A donor in a prolate valley

The masses along x, y and z are 1, 1 and 5. In effective atomic units H = ½p_x² + ½p_y² + 0.1p_z² − 1/r. Enclose E, the third level with L_z = m = 2 and even parity under z → −z, in the 3D continuum.

Bounds are rounded outwards (lower ones down, upper ones up). Gaps and percentages come from the printed numbers.

Lowering every inverse mass to 0.2 leaves a Coulomb level with n = 5, so E ≥ −1/(2·0.2·5²) ≥ −0.10000.

To prove E ≥ ε, show that H − ε has at most two negative eigenvalues. For a share t of the kinetic energy, write H − ε = [t(p² + λ²)/2 − 1/r] + W. The bracket is diagonal in the Sturmians, which are Coulomb functions with the common exponent λ and ⟨1/r⟩ = 1. Its entries are tλn − 1, with n = radial nodes + ℓ + 1, so only the first few are negative. W is a sum of squares ‖Xψ‖². Projecting each Xψ on a few Sturmians can only lower it, and leaves a finite matrix (Bazley–Fox).

Take t = 0.2, λ = 0.64 and ε = −0.04097, so that W = 0.4(p_x² + p_y²) + 0.00001. Drop the last term, which is positive. Let c₁ to c₉ be ψ's coefficients on (nℓ) = 3d, 4d, 5d, 5g, 6d, 6g, 7d, 7g, 7i. The bracket is nonnegative on all others, and on these it gives
  −0.616c₁² − 0.488c₂² − 0.36c₃² − 0.36c₄² − 0.232c₅² − 0.232c₆² − 0.104c₇² − 0.104c₈² − 0.104c₉².
Projected on n ≤ 6, the term in p_x² + p_y² adds
  0.6554(c₁ + (31√6/192)c₂ − 0.03410c₃ + 0.2461c₄ − (√14/56)c₅ + (5√70/448)c₆ − (√14/112)c₇ + 0.03650c₈)²
  + 0.7440(c₂ + 0.4656c₃ − (√42/434)c₄ − (8√21/217)c₅ + 0.2361c₆ − (4√21/217)c₇ + 0.09229c₈)²
  + 0.7645(c₃ − (√3/54)c₄ + (5√6/36)c₅ − (√30/324)c₆ − (2√6/27)c₇ + 0.1982c₈)²
  + 0.6874(c₄ + (6√10/145)c₆ − 0.07904c₈ + 0.4429c₉)²
  + 0.5486(c₅ − (√5/45)c₆ + (2/3)c₇ − (√110/90)c₈)²
  + 0.3296(c₆ + (√22/11)c₈ − 0.1209c₉)²
  + 0.2560(c₇)²
  + 0.2560(c₈)²
  + 0.2560(c₉)².
The sum has the diagonal 0.0394, 0.359, 0.567, 0.368, 0.429, 0.158, 0.427, 0.261, 0.292. Eliminating c₉ down to c₁ gives the pivots 0.292, 0.255, 0.404, 0.067, 0.113, −0.194, −0.142, 1.68, 0.061. With only two negative pivots, E ≥ −0.04097.

Now every square is projected on n ≤ N + 1 and ℓ ≤ max ℓ + 1. The upper bound is Rayleigh–Ritz's on n ≤ N, with its own λ, and both are checked in interval arithmetic.
N | max ℓ | functions | λ | t | lower | upper | gap/binding | seconds, given λ
5 | 4 | 4 | 0.65 | 0.193 | −0.0408 | −0.0281 | 0.40 | 0.03
7 | 6 | 9 | 0.65 | 0.17 | −0.0366 | −0.03109 | 0.17 | 0.04
9 | 8 | 16 | 0.5 | 0.2 | −0.03238 | −0.03180 | 0.018 | 0.03
12 | 11 | 30 | 0.5 | 0.19 | −0.031989 | −0.031949 | 0.0013 | 0.03
16 | 12 | 54 | 0.6 | 0.177 | −0.0319740 | −0.0319693 | 1.5e-4 | 0.05
22 | 14 | 98 | 0.6 | 0.17 | −0.03197250 | −0.03197193 | 1.8e-5 | 0.05
30 | 17 | 168 | 0.5 | 0.19 | −0.031972311 | −0.031972249 | 1.9e-6 | 0.08
42 | 21 | 310 | 0.6 | 0.17 | −0.03197229143 | −0.03197229062 | 2.5e-8 | 0.1
The binding energy obeys 0.03197229062 ≤ −E ≤ 0.03197229143, and relative gaps use its lower end. The earlier lower bounds fall short of the best upper one by 213% (heaviest mass) and 28% (the worked projection).

At N = 22 and ε = −0.03197250, W = 0.415(p_x² + p_y²) + 0.015p_z² + 0.0013725. Without the term in p_x² + p_y², the bound is −0.116; without p_z², the bound is −0.03279.

Keeping only the lowest angular momenta, at N = 22 and the same λ, with t searched afresh:
max ℓ | its weight in ψ at N = 42 (uncertified) | lower | upper
2 | 0.1459 | none found | −0.0225
4 | 0.6340 | −0.0349 | −0.0283
6 | 0.1845 | −0.03283 | −0.03122
8 | 0.0310 | −0.03209 | −0.03183
10 | 0.0042 | −0.031986 | −0.031951

The best Ritz function's moments (uncertified) are ⟨1/r⟩ ≈ 0.0639, ⟨x² + y²⟩ ≈ 351, ⟨z²⟩ ≈ 39.0, ⟨p_x² + p_y²⟩ ≈ 0.0534 and ⟨p_z²⟩ ≈ 0.0527.

Other levels, bounded the same way:
sector | level | lower | upper | level − E ≥ | ≤
m = 0, even in z | 1 | −0.791140 | −0.791084 | −0.759168 | −0.759111
m = 0, odd in z | 1 | −0.293309 | −0.293294 | −0.261337 | −0.261321
m = 1, even in z | 1 | −0.161259 | −0.161257 | −0.129287 | −0.129284
m = 2, even in z | 1 | −0.066194 | −0.066192 | −0.034222 | −0.034219

Varying the mass along z:
mass along z | binding at least | at most
1.5 | 0.023336 | 0.023338
3.5 | 0.029857 | 0.029859
5 | 0.031972 | 0.031973
7 | 0.033582 | 0.033584